Ising model on the edge-centred cubic lattice, with J₁, J₂, W and h

The infinite edge-centred cubic lattice consists of the integer points (x, y, z) with no odd coordinate (type A) or one (type B), with metric R² = x² + y² + z². Each site has a spin σ = ±1, and H = Σ J σᵢσⱼ + Σ W σᵢσⱼσₖ − Σ h σᵢ, counting each pair once, with couplings labelled by symmetry class. W acts on every image of the straight row (0,0,0), (1,0,0), (2,0,0) (3/4 per site).

class | R² | example | pairs per site
1 | 1 | (0,0,0) to (1,0,0), A–B | 3/2
2 | 2 | (1,0,0) to (0,1,0), B–B | 3

Bound the ground-state energy per site, E₀, for (J₁, J₂, W, h) = (4, 3, −1, 3), (10, 7, −3, 23) and (3, 2, 1, 17).

With spatial averages M = ⟨σ⟩, C = ⟨σᵢσⱼ⟩ and T = ⟨σᵢσⱼσₖ⟩, the energy per site is E = (3/2)J₁C₁ + 3J₂C₂ + (3/4)WT − (1/4)hM_A − (3/4)hM_B. An inequality that holds in every state of a small cluster can be averaged over all the cluster's symmetry images. That makes it a linear constraint on these moments in any configuration, periodic or not. Below, a, b, c, … are the values on a cluster's sites, in order, and brackets give the classes of their pairs. Each step adds a constraint that the last optimum violates, and minimizes E again. The steps were picked from a wider search, with the final certificate known.

For (4, 3, −1, 3), E = −(3/4)M_A − (9/4)M_B + 6C₁ + 9C₂ − (3/4)T. Term by term, E ≥ −75/4 at the moments (M_A, M_B, C₁, C₂, T) = (1, 1, −1, −1, 1).
On the pair a (1,0,0), b (0,1,0) [types BB; in class 2], L₁ = ⟨(1−a)(1−b)⟩ = 1 − 2M_B + C₂ ≥ 0. It was −2 at the last optimum; now linear programming gives E ≥ −33/2 at (1, 0, −1, −1, 1).
On (0,0,0), (1,0,0) [types AB; in class 1], L₂ = ⟨(1−a)(1−b)⟩ = 1 − M_A − M_B + C₁ ≥ 0. It was −1; now E ≥ −63/4 at (0, 0, −1, −1, 1).
On the equilateral triangle a (1,0,0), b (0,1,0), c (0,0,1) [types BBB; all pairs in class 2], ⟨(a+b+c)²⟩ = 3 + 6C₂ ≥ 1, as the sum is odd, so L₃ = 1 + 3C₂ ≥ 0. It was −2; now E ≥ −41/4 at (−1/3, 1/3, −1, −1/3, 1).
On (0,0,0), (1,0,0), (0,1,0) [types ABB; ab, ac in class 1; bc in 2], (a+b+c)² ≥ 1 gives L₄ = 1 + 2C₁ + C₂ ≥ 0. It was −4/3; now E ≥ −27/4 at (1/3, 1/3, −1/3, −1/3, 1).
On (0,0,0), (1,0,0), (2,0,0) [types ABA], add these lines, whose means follow the arrows:
  −(a + c) → −2M_A
  ab + bc → 2C₁
  −2abc → −2T
Over 2³ states the least sum is −2, so L₅ = 1 − M_A + C₁ − T ≥ 0. It was −2/3; now E ≥ −25/4 at (1/3, 1/3, −1/3, −1/3, 1/3).
On the tetrahedron a (0,0,0), b (1,0,0), c (0,1,0), d (0,0,1) [types ABBB; ab, ac, ad in 1; bc, bd, cd in 2], ⟨(a+b+c+d−1)²⟩ = 5 − 2M_A − 6M_B + 6C₁ + 6C₂ ≥ 1, so L₆ = 2 − M_A − 3M_B + 3C₁ + 3C₂ ≥ 0. It was −4/3; now E ≥ −23/4 at (−1/3, 1/9, −1/3, −1/3, 1).
The certificate is E + 23/4 = (13/8)L₃ + (15/8)L₄ + (3/4)L₆ + (3/4)(1 − T), in which no term is negative. From above, a search of periodic cells suggests σ = −1 only at (0,0,0), (0,2,0), (1,2,0), (0,0,1), (0,1,2), (0,2,2), (0,3,2), (0,0,3), with periods (2,0,0), (0,4,0), (0,0,4) (16-site cell). Per cell 16 of 24 and 32 of 48 pairs are antiparallel, and the moments are (−1/2, 1/6, −1/3, −1/3, 5/6), so −23/4 ≤ E₀ ≤ −45/8. The gap, (3/4)·(1/6) = 1/8, comes from 1 − T = 1/6. The search did not close it.
Relative to the ordering energy (a uniformly random configuration’s energy minus this one’s), 45/8, the gap went 233%, 193%, 180%, 82%, 20%, 11%, 2.2%, and dropping one constraint widens it to 60% (L₃), 47% (L₄) or 11% (L₆). The simpler choice of σ = −1 only at (0,0,0), (0,0,1), (0,0,3), with periods (2,0,0), (0,2,0), (0,0,4) (8-site cell) has moments (0, 1/3, 0, −1/3, 1), so the certificate's nonzero term is L₄ = 2/3, and it lies (15/8)·(2/3) = 5/4 above the lower bound.

For (10, 7, −3, 23), E = −(23/4)M_A − (69/4)M_B + 15C₁ + 21C₂ − (9/4)T. With L₁ to L₆, E ≥ −15 at (0, 1/3, 0, −1/3, 1).
The certificate is E + 15 = (27/16)L₁ + (29/16)L₃ + (9/8)L₅ + (37/8)L₆ + (9/8)(1 − T). Take σ = −1 only at (0,0,0), (0,0,1), (0,0,3), with periods (2,0,0), (0,2,0), (0,0,4) (8-site cell). Per cell 6 of 12 and 16 of 24 pairs are antiparallel, which matches the optimum, so E₀ = −15.
Relative to the ordering energy, 15, dropping one constraint reopens the gap to 15% (L₁), 24% (L₃), 5.0% (L₅) or 36% (L₆). As C₁ = −(3/4)L₁ − (1/4)L₃ − (1/2)L₅ + (1/2)L₆ + (1/2)(1 − T), any configuration within ε of E₀ has −(4/9)ε ≤ C₁ ≤ (4/9)ε.

For (3, 2, 1, 17), E = −(17/4)M_A − (51/4)M_B + (9/2)C₁ + 6C₂ + (3/4)T. With L₁ to L₆, E ≥ −39/4 at (1, 1/3, 1/3, −1/3, −1).
On the sites of L₅, add:
  −(a + c) → −2M_A
  −(ab + bc) → −2C₁
  2abc → 2T
Over 2³ states the least sum is −2, so L₇ = 1 − M_A − C₁ + T ≥ 0. It was −4/3; now E ≥ −179/20 at (1/5, 3/5, −1/5, 1/5, −1).
On a (0,0,0), b (1,0,0), c (2,0,0), d (0,1,0), e (2,1,0), f (0,2,0), g (1,2,0), k (2,2,0) [types ABABBABA], add:
  −2(a + c + f + k) → −8M_A
  −4(b + d + e + g) → −16M_B
  ab + ad + bc + ce + df + ek + fg + gk → 8C₁
  2(bd + be + dg + eg) → 8C₂
  2(abc + adf + cek + fgk) → 8T
Over 2⁸ states the least sum is −16, so L₈ = 2 − M_A − 2M_B + C₁ + C₂ + T ≥ 0. It was −2/5; now E ≥ −71/8 at (1/2, 1/2, 0, 0, −1/2).
The certificate is E + 71/8 = (15/4)L₁ + (45/16)L₂ + (11/16)L₆ + (9/16)L₇ + (3/16)L₈. Take σ = −1 only at (0,0,0), (2,1,0), (2,3,0), (0,2,1), (1,0,2), (3,0,2), (2,2,2), (0,2,3), with periods (4,0,0), (0,4,0), (0,0,4) (32-site cell). Per cell 24 of 48 and 48 of 96 pairs are antiparallel, which matches the optimum, so E₀ = −71/8.
Relative to the ordering energy, 71/8, the gap went 9.9%, 0.85%, 0, and dropping one constraint reopens it to 55% (L₁), 25% (L₂), 6.1% (L₆), 4.2% (L₇) or 0.85% (L₈). For general couplings the multipliers are (3h − 6J₁ − 3W)/8 on L₁, (6h − 24J₂ − 9W)/16 on L₂, (24J₂ − 3W − 2h)/16 on L₆, (24J₂ − 12J₁ − 3W)/16 on L₇ and (12J₁ − 24J₂ + 15W)/16 on L₈. Varying J₂ alone, the proof holds for 13/8 ≤ J₂ ≤ 17/8. Below 13/8 the structure is beaten by σ = −1 only where 2x + y + z ≡ 0 mod 4 (8-site cell), with moments (0, 2/3, −1/3, 1/3, −2/3). Above 17/8 it is beaten by σ = −1 only where y ≡ 1 mod 2 (4-site cell), with moments (1, 1/3, 1/3, −1/3, 1/3).

The searches whose results were kept took 0.5 s.